Raising a lower bound a few operators at a time: 4 electrons in 4 orbitals of thymine with its C8–O9 bond stretched to 2.15 Å, with one electron removed

Thymine (C₅H₆N₂O₂, SMILES Cc1c[nH]c(=O)[nH]c1=O, with its heavy atoms numbered from the left), with its C8–O9 bond stretched from 1.21 to 2.15 Å. We keep 4 electrons in 4 atom-centred combinations of RHF/6-31G orbitals, and freeze the other 62. They are 1 = sp(C8→O9), 2 = p(O9→C8), 3 = pz(O9), 4 = pz(C8).

Let a_p and b_p remove an up and a down electron from orbital p, and E_pq = a_p†a_q + b_p†b_q. Then H = Σ h_pq E_pq + ½ Σ (pq|rs) (E_pq E_rs − δ_qr E_ps) is defined by these rounded integrals, with h_pq = h_qp and (pq|rs) = (qp|rs) = (rs|pq). Any others are set to zero. That can drop small repulsion integrals, apart from their mean field, which we add to h. With that and the rounding, this H is only a model of the active space. Energies are in millihartree.
h11 = −1664, h22 = −1965, h33 = −1912, h44 = −1148, h12 = −93, h34 = −20
(11|11) = 698, (11|22) = 324, (11|33) = 294, (11|44) = 520, (22|22) = 805, (22|33) = 714, (22|44) = 235, (33|33) = 783, (33|44) = 220, (44|44) = 531
(12|12) = 6, (14|14) = 65, (23|23) = 40
(11|12) = 4, (22|12) = −25, (22|34) = −4, (33|12) = −23, (33|34) = −5, (44|12) = −2, (44|34) = −5
(13|14) = 2, (13|23) = −2, (14|23) = 4

Here we take one electron away, and keep the same orbitals and geometry.

E₀ is the lowest energy of this finite-basis H for N↑ = 2 up and N↓ = 1 down electrons. Write u_p = a_p†a_p and d_p = b_p†b_p for the occupations. ⟨H⟩ is linear in the moments, the expectation values of normal-ordered products, which make up the reduced density matrices (RDMs). As H is real, we can take the state to be real, so that a product and its adjoint have the same moment. Minimizing ⟨H⟩ over all values of the moments that meet a chosen set of necessary conditions is a semidefinite program, and gives a lower bound (the variational 2-RDM method, or bootstrap).

The N-representability conditions that we impose are:
- Sum rules: ⟨(N↑ − 2)X⟩ = ⟨(N↓ − 1)X⟩ = 0, where X is 1, a_p†a_q or b_p†b_q.
- Box bounds: a product of occupations has a moment between 0 and 1, and any other moment is within ±0.5.
- ⟨A†A⟩ ≥ 0 for each single operator A that is a product of one or two creators or annihilators.
- The square O†O has ⟨O†O⟩ ≥ 0 for every real combination O of the operators in a chosen basis, so that their moment matrix ⟨A†B⟩ is positive semidefinite. It has a block for each way of changing N↑ and N↓: a†a (with b†b and 1), a†b, b†a, aa, ba, bb, a†a†, a†b†, b†b†, a, b, a† and b†. Complete blocks give the P (pair), Q (hole pair) and G (particle–hole) conditions.

This H is small enough to diagonalize, so we do that first. To make a trial state, we take the main kets of the exact lowest state, and optimize and round their amplitudes. This trial state, which we don't normalize, gives an upper bound. In its kets, pq creates the singlet pair a_p†b_q† + a_q†b_p†, pp creates a_p†b_p†, and a lone p creates a_p†.
ψ = 100|12 3⟩ + 50|11 3⟩ + 35|22 3⟩ + 23|23 1⟩ + 4|12 4⟩ + 4|22 4⟩ − 3|44 3⟩
Its energy is U ≈ −4349.689, and its correlation energy, counted from the determinant of its most occupied natural orbitals, is 80. The orbitals hold 1.06, 0.94, 1.00 and 0.00 electrons. By the gap we mean U minus the lower bound, and by a gain or loss a rise or fall of the lower bound. We also solve with complete blocks beforehand, and use that bound and E₀ to judge our progress and decide when to stop.

We start with these operators in the basis:
Complete blocks: a†a, a†a†
The bound is then −4361.88.

At each step we look for single operators or small groups that would rule out the current minimizer, and shortlist them, mainly by cheap estimates that use ψ. We try each candidate by solving again, and keep the one that raises the bound most per operator. Those that we show or work through are picked afterwards: the winner, and a sample that favours large gains and violations. Choices are made before rounding, and ties or very near ties are broken arbitrarily. Gains, losses and computed bounds follow from the rounded gaps, so a very small gain or loss shows as zero. Moments, matrix entries, weights and other diagnostics are each rounded from unrounded values, so they can disagree in the last digits, or show as zero when small. Numbers are computed in floating point unless they are called proved. Proved bounds are rounded outwards, and the windows between them come from the printed numbers, as do percentages. By the minimizer we mean the optimal moments, taken near their analytic centre if they aren't unique.

The dual solution is a certificate: it writes ⟨H⟩ as the bound plus nonnegative terms, such as weighted squares. A term's slack is its value in ψ, so the slacks add up to the gap and show where the bound, or ψ, falls short. In a tight certificate, an operator's square can therefore have a large weight only if the operator nearly annihilates ψ. A certificate's split into squares isn't unique, so squares that we quote in different places can come from different splits. If a square averages to −v at the minimizer, forcing it up to zero should raise the bound by about kv²/2, where k is its stiffness. A new operator often gains more than that, since it allows other squares too. One extra solve gives the stiffness of every square: 1/k = gᵀ(∇²Φ)⁻¹g, where g is the gradient of that average with respect to the independent moments, and Φ = −μ Σ log det is the interior-point solver's barrier, summed over the blocks and scalar inequalities, at the central path's point with μ = gap/200.

Step 1. The gap is 12.19. We try 22 candidates, and show 9.
Slack in each block or other part of the certificate, leaving out any that rounds to zero: single operators 0.1, a†a 12.1.
Terms with most slack, taking at most one from each block: the square of u2 + 0.92 u3 + 0.84 d2 − 1.43 + … with weight 295 has 8.6.
(a) The minimizer has ⟨a1†b1†b2a2⟩ = −0.15 (0.09 in ψ; coefficient 12 in ⟨H⟩, counting every term with this moment) and ⟨u1⟩ = 0.57 (0.44 in ψ). For A = a1†b1†, B = a2†b2† and C = a1†b2†,
⟨A†A⟩ = 1 − ⟨u1⟩ − ⟨d1⟩ + ⟨u1d1⟩ = 0.03
⟨A†B⟩ = ⟨a1†b1†b2a2⟩ = −0.15, ⟨B†B⟩ = 1 − ⟨u2⟩ − ⟨d2⟩ + ⟨u2d2⟩ = 0.15
⟨A†C⟩ = −⟨b1†b2⟩ + ⟨u1b1†b2⟩ = −0.14, ⟨B†C⟩ = −⟨a1†a2⟩ + ⟨d2a1†a2⟩ = −0.21, ⟨C†C⟩ = 1 − ⟨u1⟩ − ⟨d2⟩ + ⟨u1d2⟩ = 0.41
So O = A + 0.8B + 0.5C has ⟨O†O⟩ = −0.32, against 0.032 in ψ.
Adding a1†b1†, a1†b2† and a2†b2† would give the enlarged matrix the lowest eigenvalue −0.18, whose eigenvector's square has stiffness 580, which suggests a gain of 9.4. They gain 5.59.
(b) The minimizer has ⟨u2d2⟩ = 0.019 (0.06 in ψ), ⟨u2d1⟩ = 0.40 and ⟨u2b1†b2⟩ = 0.150. For O = b2a2 − 0.3 b1a2,
⟨O†O⟩ = ⟨u2d2⟩ + 0.09⟨u2d1⟩ − 0.6⟨u2b1†b2⟩ = 0.019 + 0.036 − 0.090 = −0.035, against 0.0016 in ψ.
Adding b1a2 and b2a2 would give eigenvalue −0.033 and stiffness 2500, so we expect 1.4. They gain 1.16.
(c) The minimizer has ⟨a1†b1†b2a2⟩ = −0.15 (0.09 in ψ; coefficient 12 in ⟨H⟩), ⟨d1⟩ = 0.55, ⟨d2⟩ = 0.41, ⟨u1d1⟩ = 0.15, ⟨u1d2⟩ = 0.39, ⟨b1†b2⟩ = 0.35, ⟨u1b1†b2⟩ = 0.21 and ⟨d1a1†a2⟩ = 0.19. For O = a1†b2 − 0.8 a2†b1 − 0.5 a1†b1,
⟨O†O⟩ = [⟨d2⟩ − ⟨u1d2⟩] + 0.64[⟨d1⟩ − ⟨u2d1⟩] + 0.25[⟨d1⟩ − ⟨u1d1⟩] + 1.6⟨a1†b1†b2a2⟩ − [⟨b1†b2⟩ − ⟨u1b1†b2⟩] − 0.8⟨d1a1†a2⟩ = 0.02 + 0.10 + 0.10 − 0.24 − 0.14 − 0.15 = −0.31, against 0.031 in ψ.
Adding a1†b1, a1†b2 and a2†b1 would give eigenvalue −0.17 and stiffness 710, so we expect 10. They gain 6.33.
Gains from other candidates: a1†b2, a2†b1 and a2†b2 → 5.61; b1†a1, b1†a2 and b2†a1 → 2.83; b1a1, b2a1 and b2a2 → 4.50; b1a1, b1a2 and b2a2 → 4.91; a1†b1† and a2†b1† → 2.08; a1†b1†, a2†b1† and a2†b2† → 4.59.
We keep a1†b1, a1†b2 and a2†b1. To see why a1†b2 and a1†b1 go together, note that a1†b2|22 3⟩ = a1†b1|12 3⟩. These kets have amplitudes 35 and 100 in ψ, so they cancel in a1†b2 − 0.35 a1†b1. Its square averages to 0.00033 in ψ, against 0.061 for a1†b2 alone. The new certificate has a1†b1 in the square of a1†b2 − 0.54 a1†b1 − 0.4 a2†b1, with weight 102, and its cross terms with a1†b1 supply −111 of the coefficient −186 of ⟨b1†b2⟩ in ⟨H⟩.

Step 2. The gap is 5.86. We try 22 candidates, and show 10.
Slack by part: box bounds 0.1, single operators 0.1, a†a 5.6, a†a† 0.1.
Terms with most slack: the square of b1†b4 + 0.32 a1†a4 + 0.14 a4†a1 + 0.07 b2†b3 + … with weight 336 has 2.1.
(a) The minimizer has ⟨a1†b1†b4a4⟩ = −0.061 (−0.01 in ψ; coefficient 130 in ⟨H⟩), ⟨u1d1⟩ = 0.14, ⟨u3d3⟩ = 0, ⟨u4d4⟩ = 0, ⟨a1†b1†b3a3⟩ = 0.00 and ⟨a3†b3†b4a4⟩ = 0.006. For O = b4a4 + 0.4 b1a1 − 0.3 b3a3,
⟨O†O⟩ = ⟨u4d4⟩ + 0.16⟨u1d1⟩ + 0.09⟨u3d3⟩ + 0.8⟨a1†b1†b4a4⟩ − 0.6⟨a3†b3†b4a4⟩ − 0.24⟨a1†b1†b3a3⟩ = 0.000 + 0.022 + 0.000 − 0.049 − 0.004 + 0.000 = −0.031, against 0.014 in ψ.
Adding b1a1, b3a3 and b4a4 would give eigenvalue −0.025 and stiffness 890, so we expect 0.28. They gain 3.62.
(b) For O = b4a4 + 0.4 b1a1,
⟨O†O⟩ = ⟨u4d4⟩ + 0.16⟨u1d1⟩ + 0.8⟨a1†b1†b4a4⟩ = 0.000 + 0.022 − 0.049 = −0.027, against 0.014 in ψ.
Adding b1a1 and b4a4 would give eigenvalue −0.023 and stiffness 8300, so we expect 2.2. They gain 3.62.
(c) The minimizer has ⟨u1d2⟩ = 0.333 (0.29 in ψ), ⟨u2b1†b2⟩ = 0.148 (0.174 in ψ; coefficient −50 in ⟨H⟩), ⟨a1†b1†b2a2⟩ = 0.070 (0.086 in ψ; coefficient 12 in ⟨H⟩), ⟨d1⟩ = 0.574, ⟨d2⟩ = 0.385, ⟨u2d1⟩ = 0.437, ⟨u2d2⟩ = 0.048, ⟨b1†b2⟩ = 0.360 and ⟨d2a1†a2⟩ = 0.137. For O = a1†b2 + 0.8 a2†b2 − 0.7 a2†b1,
⟨O†O⟩ = [⟨d2⟩ − ⟨u1d2⟩] + 0.64[⟨d2⟩ − ⟨u2d2⟩] + 0.49[⟨d1⟩ − ⟨u2d1⟩] − 1.6⟨d2a1†a2⟩ + 1.4⟨a1†b1†b2a2⟩ − 1.12[⟨b1†b2⟩ − ⟨u2b1†b2⟩] = 0.052 + 0.216 + 0.067 − 0.219 + 0.098 − 0.237 = −0.023, against 0.0035 in ψ.
Adding a2†b2 would give eigenvalue −0.012 and stiffness 3200, so we expect 0.23. It gains 0.45.
Gains from other candidates: a3†b3 → 0.18; a3†b4 → 0.00; b1†a4, b2†a3 and b2†a4 → 0.76; b1a1, b2a1 and b4a4 → 3.69; b2a1 and b4a4 → 0.57; b3b1, b3b2 and b4b2 → 0.51; b4b1 and b4b2 → 0.48.
We keep b1a1 and b4a4. Note that b4a4|44 3⟩ = b1a1|11 3⟩. These kets have amplitudes −3 and 50 in ψ, so they cancel in b4a4 + 0.06 b1a1. Its square averages to 0 in ψ, against 0.00044 for b4a4 alone. The new certificate has b1a1 in the square of b4a4 + 0.1 b1a1, with weight 631, and its cross terms with b1a1 supply 120 of the coefficient 130 of ⟨a1†b1†b4a4⟩ in ⟨H⟩.

Step 3. The gap is 2.237. We try 22 candidates, and show 9.
(a) The minimizer has ⟨a3†b3†b4a4⟩ = 0.0024 (0.0000 in ψ; coefficient 0 in ⟨H⟩), ⟨u3d3⟩ = 0 and ⟨u4d4⟩ = 0.0012. For O = b3a3 − 0.8 b4a4,
⟨O†O⟩ = ⟨u3d3⟩ + 0.64⟨u4d4⟩ − 1.6⟨a3†b3†b4a4⟩ = 0.0000 + 0.0008 − 0.0038 = −0.0030, against 0.00028 in ψ.
Adding b3a3 would give eigenvalue −0.0023 and stiffness 600, so we expect 0.002. It gains 0.002.
(b) The minimizer has ⟨u4b1†b2⟩ = −0.011 (0.001 in ψ; coefficient −4 in ⟨H⟩), ⟨d1a3†a4⟩ = 0.050 (0.020 in ψ; coefficient 0 in ⟨H⟩), ⟨u3d1⟩ = 0.60, ⟨u4d1⟩ = 0, ⟨u4d2⟩ = 0.011 and ⟨a3†b1†b2a4⟩ = 0.04. For O = b1a4 + 0.7 b2a4 − 0.1 b1a3,
⟨O†O⟩ = ⟨u4d1⟩ + 0.49⟨u4d2⟩ + 0.01⟨u3d1⟩ + 1.4⟨u4b1†b2⟩ − 0.2⟨d1a3†a4⟩ − 0.14⟨a3†b1†b2a4⟩ = 0.000 + 0.005 + 0.006 − 0.015 − 0.010 − 0.006 = −0.020, against 0.0007 in ψ.
Adding b1a3, b1a4 and b2a4 would give eigenvalue −0.014 and stiffness 11000, so we expect 1.1. They gain 1.445, though none of them helps alone.
(c) The minimizer has ⟨a1†b4†b2a3⟩ = −0.015 (0.000 in ψ; coefficient 0 in ⟨H⟩), ⟨u1d2⟩ = 0.308 (0.294 in ψ), ⟨d2⟩ = 0.366, ⟨d4⟩ = 0.002, ⟨u2d2⟩ = 0.06, ⟨u3d4⟩ = 0.000, ⟨d2a1†a2⟩ = 0.139 and ⟨a2†b4†b2a3⟩ = −0.001. For O = a1†b2 − 0.9 a3†b4 + 0.4 a2†b2,
⟨O†O⟩ = [⟨d2⟩ − ⟨u1d2⟩] + 0.81[⟨d4⟩ − ⟨u3d4⟩] + 0.16[⟨d2⟩ − ⟨u2d2⟩] + 1.8⟨a1†b4†b2a3⟩ − 0.8⟨d2a1†a2⟩ + 0.72⟨a2†b4†b2a3⟩ = 0.058 + 0.002 + 0.049 − 0.027 − 0.111 − 0.001 = −0.030, against 0.0012 in ψ.
Adding a2†b2 and a3†b4 would give eigenvalue −0.020 and stiffness 1200, so we expect 0.24. They gain 0.503, and separately they gain 0.394 and 0.027.
Gains from other candidates: a2†b2 → 0.394; a3†b3 → 0.063; b1†a4, b2†a3 and b2†a4 → 0.753; b2a1 → 0.063; b1a4 and b2a4 → 0.451; b3a4 → 0.004.
We keep b1a3, b1a4 and b2a4. Note that b1a4|12 4⟩ = b1a3|12 3⟩. These kets have amplitudes 4 and 100 in ψ, so they cancel in b1a4 − 0.04 b1a3. Its square averages to 0.00020 in ψ, against 0.00079 for b1a4 alone. The new certificate has b1a3 in the square of b1a4 + 0.22 b2a4 − 0.06 b1a3, with weight 301.

Step 4. The gap is 0.792. We try 23 candidates.
Slack by part: single operators 0.03, a†a 0.52, a†b 0.06, ba 0.13, a†a† 0.05.
Terms with most slack: the square of u2 + 0.9 u3 − 0.9 d1 − 0.92 + … with weight 183 has 0.20; the square of b1a4 + 0.22 b2a4 − 0.06 b1a3 with weight 301 has 0.08; the square of a1†b2 − 0.45 a1†b1 − 0.2 a2†b1 with weight 231 has 0.06.
As a check, we then solve for each operator not yet in block a†b, with these gains: a1†b3 → 0.000; a1†b4 → 0.000; a2†b2 → 0.016; a2†b3 → 0.000; a2†b4 → 0.000; a3†b1 → 0.000; a3†b2 → 0.000; a3†b3 → 0.023; a3†b4 → 0.021; a4†b1 → 0.000; a4†b2 → 0.000; a4†b3 → 0.080; a4†b4 → 0.002.
And for each not yet in block ba: b2a1 → 0.057; b3a1 → 0.002; b4a1 → 0.097; b1a2 → 0.124; b2a2 → 0.004; b3a2 → 0.015; b4a2 → 0.001; b2a3 → 0.025; b3a3 → 0.002; b4a3 → 0.001; b3a4 → 0.008.
The best of these is also the best of our candidates. We keep b1a2, which takes a pair from sp(C8→O9) and p(O9→C8).

Step 5. The gap is 0.668. We try 23 candidates, and show 11.
(a) The minimizer has ⟨u1⟩ = 0.449 (0.443 in ψ) and ⟨d1a1†a2⟩ = 0.242 (0.247 in ψ; coefficient 8 in ⟨H⟩). For A = a1†b1†, B = a2†b1† and C = a4†b4†,
⟨A†A⟩ = 1 − ⟨u1⟩ − ⟨d1⟩ + ⟨u1d1⟩ = 0.0628
⟨A†B⟩ = −⟨a1†a2⟩ + ⟨d1a1†a2⟩ = −0.1384, ⟨B†B⟩ = 1 − ⟨u2⟩ − ⟨d1⟩ + ⟨u2d1⟩ = 0.2994
⟨A†C⟩ = ⟨a1†b1†b4a4⟩ = −0.009, ⟨B†C⟩ = ⟨a2†b1†b4a4⟩ = −0.017, ⟨C†C⟩ = 1 − ⟨u4⟩ − ⟨d4⟩ + ⟨u4d4⟩ = 0.99
So O = A + 0.46B + 0.02C has ⟨O†O⟩ = −0.0015, against 0.00061 in ψ.
Adding a1†b1†, a2†b1† and a4†b4† would give eigenvalue −0.0012 and stiffness 20000, so we expect 0.014. They gain 0.021.
(b) The minimizer has ⟨a1†b2†b4a4⟩ = −0.0060 (−0.011 in ψ; coefficient 0 in ⟨H⟩), ⟨a2†b1†b4a4⟩ = −0.0174 (−0.0148 in ψ; coefficient 0 in ⟨H⟩), ⟨u1d2⟩ = 0.298, ⟨u2d1⟩ = 0.489, ⟨u4d4⟩ = 0.001 and ⟨a1†b2†b1a2⟩ = 0.380. For O = b4a4 − 0.7 b2a1 + 0.6 b1a2,
⟨O†O⟩ = ⟨u4d4⟩ + 0.49⟨u1d2⟩ + 0.36⟨u2d1⟩ − 1.4⟨a1†b2†b4a4⟩ + 1.2⟨a2†b1†b4a4⟩ − 0.84⟨a1†b2†b1a2⟩ = 0.0010 + 0.1460 + 0.1760 + 0.0084 − 0.0209 − 0.3192 = −0.0087, against 0.00048 in ψ.
Adding b2a1 would give eigenvalue −0.0057 and stiffness 1400, so we expect 0.023. It gains 0.029.
Gains from other candidates: a2†b2 and a3†b4 → 0.047; a3†b4 → 0.015; a4†b3 → 0.071; b2a1 and b2a2 → 0.061; b4a1 → 0.051; b2a2 → 0.019; b3a4 → 0.025; b3b1 and b4b1 → 0.015; b4b1 and b3b2 → 0.021.
We keep a4†b3, which moves an electron from pz(O9) to pz(C8) and flips its spin.

Step 6. The gap is 0.597. We try 23 candidates, and show 10.
(a) The minimizer has ⟨a1†b3†b2a3⟩ = 0.048 (0.040 in ψ; coefficient −4 in ⟨H⟩), ⟨d2⟩ = 0.360, ⟨d3⟩ = 0.026, ⟨u1d2⟩ = 0.298 and ⟨u3d3⟩ = 0. For O = a3†b3 + 0.7 a1†b2,
⟨O†O⟩ = [⟨d3⟩ − ⟨u3d3⟩] + 0.49[⟨d2⟩ − ⟨u1d2⟩] − 1.4⟨a1†b3†b2a3⟩ = 0.0260 + 0.0304 − 0.0672 = −0.0108, against 0.0005 in ψ.
Adding a3†b3 would give eigenvalue −0.011 and stiffness 500, so we expect 0.030. It gains 0.090.
(b) The minimizer has ⟨a1†b1†b3a4⟩ = −0.017 (0.000 in ψ; coefficient 4 in ⟨H⟩), ⟨u1d1⟩ = 0.125, ⟨u2d1⟩ = 0.49, ⟨u4d3⟩ = 0.000, ⟨d1a1†a2⟩ = 0.243 and ⟨a2†b1†b3a4⟩ = −0.003. For O = b3a4 + 0.8 b1a1 − 0.4 b1a2,
⟨O†O⟩ = ⟨u4d3⟩ + 0.64⟨u1d1⟩ + 0.16⟨u2d1⟩ + 1.6⟨a1†b1†b3a4⟩ − 0.8⟨a2†b1†b3a4⟩ − 0.64⟨d1a1†a2⟩ = 0.000 + 0.080 + 0.078 − 0.027 + 0.002 − 0.156 = −0.023, against 0.0001 in ψ.
Adding b3a4 would give eigenvalue −0.012 and stiffness 710, so we expect 0.051. It gains 0.064.
Gains from other candidates: a1†b3, a2†b3 and a3†b1 → 0.044; a1†b3 and a3†b1 → 0.037; a2†b2 → 0.018; b2a1 → 0.036; b3a1 → 0.080; b3b1 and b4b1 → 0.044; b4b1 and b4b2 → 0.043; a1†b1†, a2†b1† and a3†b3† → 0.038.
We keep a3†b3, which flips the spin in pz(O9).

Step 7. The gap is 0.507. We try 22 candidates, and show 9.
Slack by part: single operators 0.01, a†a 0.37, ba 0.10, a†a† 0.03.
add | lowest eigenvector of the enlarged matrix | eigenvalue −v | eigenvector's square in ψ | k | kv²/2 | gain
a2†b2, a3†b4 | 0.7 a3†b4 − 0.5 a2†b2 − 0.3 a1†b2 − 0.2 a1†b1 + … | −0.0059 | 0.00002 | 1400 | 0.024 | 0.052
a3†b4 | 0.7 a3†b4 − 0.6 a3†b3 + 0.3 a2†b1 + 0.03 a4†b3 + … | −0.0018 | 0.00002 | 5300 | 0.009 | 0.014
b2a1 | 0.7 b4a4 − 0.6 b2a1 + 0.4 b1a2 + 0.2 b1a1 | −0.0068 | 0.00004 | 1600 | 0.037 | 0.043
b2a1, b2a2 | 0.7 b4a4 + 0.6 b2a2 − 0.5 b2a1 + 0.1 b1a1 + … | −0.011 | <0.0001 | 1300 | 0.079 | 0.101
b2a2 | 0.7 b2a2 + 0.7 b4a4 − 0.2 b1a2 + … | −0.0064 | 0.00018 | 1100 | 0.023 | 0.042
b2a3 | b1a4 − 0.1 b2a4 − 0.07 b1a3 + 0.06 b2a3 | −0.00045 | 0.00017 | 240000 | 0.024 | 0.062
b3b1, b3b2, b4b2 | 0.7 b3b2 + 0.7 b4b2 − 0.3 b3b1 | −0.0017 | 0 | 29000 | 0.042 | 0.099
b4b1, b4b2 | 0.7 b4b1 + 0.7 b4b2 | −0.00062 | 0 | 160000 | 0.031 | 0.053
b3b2, b4b2 | 0.7 b3b2 + 0.7 b4b2 | −0.0015 | 0 | 26000 | 0.029 | 0.033
We keep b2a3, which takes a pair from p(O9→C8) and pz(O9).

With 12 operators added, the bound is −4350.134 and the gap is 0.445. We stop here, because little is left to gain in this way.

To judge what completing one block would gain, we can add up kv²/2 over the negative eigenvectors that it would have at the last minimizer:
block | lowest eigenvalue | Σ kv²/2 | gain
a†b | −0.0058 | 0.10 | 0.216
b†a | 0.0004 | 0 | 0.000
aa | 0 | 0 | 0.000
ba | −0.012 | 0.12 | 0.203
bb | −0.0018 | 0.064 | 0.098
a†b† | −0.00036 | 0.001 | 0.002
b†b† | 0.027 | 0 | 0.000
Completing every block, which gives all of P, Q and G, would leave a gap of 0.182. Adding the T1 and T2 conditions as well, ⟨O†O + OO†⟩ ≥ 0 for every cubic O, would leave 0.145.

Call an orbital full if it holds over 1.5 electrons in ψ, empty if under 0.5, and otherwise half-full. This is what the bound loses when a whole class of operators is taken out of the basis, leaving aside the constant and any linear operators:
takes electrons from | puts them into | operators | loss
half-full | half-full | 22 | 347
empty | half-full | 6 | 69.3
half-full | empty | 7 | 0.675
empty | empty | 2 | 0.000
half-full, half-full | – | 4 | 4.40
empty, half-full | – | 2 | 1.632
empty, empty | – | 1 | 3.81
– | half-full, half-full | 3 | 0.175
– | empty, half-full | 3 | 0.175

A cheaper search takes the candidate with the highest score per operator at each step, without trying the others. Let −v be the lowest eigenvalue that the candidate's block would have at the minimizer, and s the average in ψ of that eigenvector's square. From the same start, each score picks up to 12 operators, and stops sooner if it finds no candidate that fits. These are its picks, and the gap after each:
By the violation v: a1†b1†, a2†b1† and a2†b2† → 7.60; a1†b2† → 6.32; b1a1, b1a2 and b4a4 → 1.981; b2a2 → 1.556; b2a1 → 1.376; b3a3 → 1.331; b3a4 → 1.266; b4a3 → 1.240.
By the relative violation v/(v + s): a1†b3 and a2†b3 → 12.17; a1†b4 → 12.13; a2†b4 → 11.95; a3†b1 → 11.89; a3†b2 → 11.75; a4†b2 → 11.65; b3a3 and b3a4 → 11.65; b4a3 → 11.64; b4a4 → 11.62; b2a1 → 11.43.
By their product v²/(v + s): a1†b1†, a1†b2†, a2†b1† and a2†b2† → 6.32; b1a1, b1a2 and b4a4 → 1.981; b2a2 → 1.556; b2a1 → 1.376; b3a3 → 1.331; b3a4 → 1.266; b4a3 → 1.240.
The search above left 0.445 after 12 operators.

The sum-of-squares certificate for the conditions that we chose, rounded to rational numbers and verified in exact arithmetic, proves E₀ ≥ −4350.134. These are some of its main squares:
weight | operator | slack
246 | a1†b2 − 0.41 a1†b1 − 0.15 a2†b1 + 0.1 a4†b3 + … | 0.001
174 | u2 + 0.66 u3 − 0.62 d1 − 0.93 + … | 0.117
84 | d3 − 0.76 u1 + 0.66 u3 − 0.34 a2†a1 + … | 0.043
72 | b2†b3 + 0.48 a3†a2 + 0.38 a2†a3 + 0.35 a1†a4 + … | 0.023
44 | b1†b2 − 0.57 a1†a2 − 0.48 d1 + 0.36 d2 + … | 0.024
32 | d1 − 0.79 u3 + 0.76 d2 + 0.52 a3†a4 + … | 0.030
Note that u3|12 3⟩ = |12 3⟩. So this ket of ψ is annihilated by u3 − 1. Its square averages to 0.029 in ψ, against 1.0 for u3 alone.

With the trial state, we have proved −4350.134 ≤ E₀ ≤ −4349.688, a window of 0.446, or 0.56% of ψ's correlation energy. Our earlier diagonalization gave E₀ ≈ −4349.833, so the lower bound is off by 0.301 and the upper by 0.145.